Ising network of six spins with a uniform cavity mode

With Pauli matrices X, Y, Z, and no cut-off on the quanta, whose energy is the unit,
H = h + a†a + gV(a + a†), g = 0.2,
h = 0.5(X₁ + X₂ + X₃ + X₄ + X₅ + X₆) + 0.25(Z₁Z₂ + Z₁Z₆ + Z₂Z₃ + Z₂Z₄ + Z₂Z₅ + Z₃Z₄ + Z₃Z₅ + Z₃Z₆ + Z₄Z₅),
V = Z₁ + Z₂ + Z₃ + Z₄ + Z₅ + Z₆.
Enclose the lowest energy E.

Bounds are rounded outwards (lower ones down, upper ones up). Gaps come from the printed numbers.

h has the lowest level −3.225. With |A|² = A†A, dropping |a + gV|² leaves h − 0.04V² ≥ −3.380, where
V² = 6 + 2(Z₁Z₂ + Z₁Z₃ + Z₁Z₄ + Z₁Z₅ + Z₁Z₆ + Z₂Z₃ + Z₂Z₄ + Z₂Z₅ + Z₂Z₆ + Z₃Z₄ + Z₃Z₅ + Z₃Z₆ + Z₄Z₅ + Z₄Z₆ + Z₅Z₆).
The bound ignores the commutators
C = [h, V] = −i(Y₁ + Y₂ + Y₃ + Y₄ + Y₅ + Y₆),
D = [V, C] = −2(X₁ + X₂ + X₃ + X₄ + X₅ + X₆),
C†C = 6 + 2(Y₁Y₂ + Y₁Y₃ + Y₁Y₄ + Y₁Y₅ + Y₁Y₆ + Y₂Y₃ + Y₂Y₄ + Y₂Y₅ + Y₂Y₆ + Y₃Y₄ + Y₃Y₅ + Y₃Y₆ + Y₄Y₅ + Y₄Y₆ + Y₅Y₆).

Eigenstates have ⟨[H, Va]⟩ = ⟨(C − V)a − gV²⟩ = 0. Adding cg times this and its adjoint turns the square into |a + g(1 − c)V − gcC|², and leaves h − g²[(1 + c²)V² − c(1 − c)D + c²C†C]. Its lowest level, a lower bound on E for any c, is at least −3.332 at c = 0.15, −3.326 at 0.2, −3.324 at 0.25, −3.327 at 0.3 and −3.348 at 0.4 (near the best of eleven values tried, 20 ms in all). For c = 0.25 the operator is
h − 0.0425V² + 0.0075D − 0.0025C†C = −0.27 + 0.485(X₁ + X₂ + X₃ + X₄ + X₅ + X₆) − 0.005(Y₁Y₂ + Y₁Y₃ + Y₁Y₄ + Y₁Y₅ + Y₁Y₆ + Y₂Y₃ + Y₂Y₄ + Y₂Y₅ + Y₂Y₆ + Y₃Y₄ + Y₃Y₅ + Y₃Y₆ + Y₄Y₅ + Y₄Y₆ + Y₅Y₆) + 0.165(Z₁Z₂ + Z₁Z₆ + Z₂Z₃ + Z₂Z₄ + Z₂Z₅ + Z₃Z₄ + Z₃Z₅ + Z₃Z₆ + Z₄Z₅) − 0.085(Z₁Z₃ + Z₁Z₄ + Z₁Z₅ + Z₂Z₆ + Z₄Z₆ + Z₅Z₆).

The adiabatic bound works with the coordinate q = (a + a†)/2 instead. The zero-point energy of an oscillator of frequency κ gives a†a ≥ (1 − κ²)q² − (1 − κ)/2, and what is left can be minimized at each q. The lowest level of h + 0.4qV is concave in q, so it lies above its chords, and its slope is at most 2.4 in size. At q = 0, ±0.2, …, ±1.4 it is at least −3.225, −3.24, −3.282, −3.353, −3.453, −3.58, −3.735, −3.917. With κ = 0.65 the worst piece is −3.225 − 0.075q + 0.5775q² − 0.175, at q ≈ 0.065, so E ≥ −3.403. A finer and wider grid gives −3.326 at κ = 0.8, and a coherent state at q = 0 gives E ≤ −3.224.

Ritz gives −3.2794 with 1 quantum, −3.28514 with 2 and −3.2858709 with 4. From below, E ≥ x if every 64×64 pivot Fₙ = h + n − x − (n + 1)g²VFₙ₊₁⁻¹V is positive, where a completed square shows Fₙ ≥ n/2 for large n. With that and Ritz at 17 quanta, E is in [−3.2858782, −3.2858781] (90 ms). Relative to the shift from h's level (≈ 0.0609) the gaps are 155% (square), 63% (commutator) and 66% (adiabatic).

uncertified means | h | V² | D | C†C
lowest level at c = 0 | −3.21 | 4.33 | 11.47 | 7.78
at c = 0.25 | −3.21 | 4.25 | 11.43 | 7.90
Ritz state, with ⟨a†a⟩ ≈ 0.033 | −3.18 | 3.98 | 11.22 | 8.99

As g varies, with the lower bounds on the left:
g | square | commutator (c) | adiabatic (κ) | E | coherent state
0.05 | −3.234 | −3.231 (0.25) | −3.233 (0.985) | [−3.229, −3.228] | −3.224
0.1 | −3.261 | −3.248 (0.25) | −3.250 (0.95) | [−3.239, −3.238] | −3.224
0.15 | −3.308 | −3.278 (0.25) | −3.285 (0.88) | [−3.258, −3.257] | −3.224
0.2 | −3.380 | −3.324 (0.25) | −3.326 (0.8) | [−3.286, −3.285] | −3.224
0.3 | −3.646 | −3.518 (0.25) | −3.502 (0.45) | [−3.401, −3.400] | −3.224
0.4 | −4.527 | −4.449 (0.1) | −4.660 (0.05) | [−4.248, −4.247] | −4.171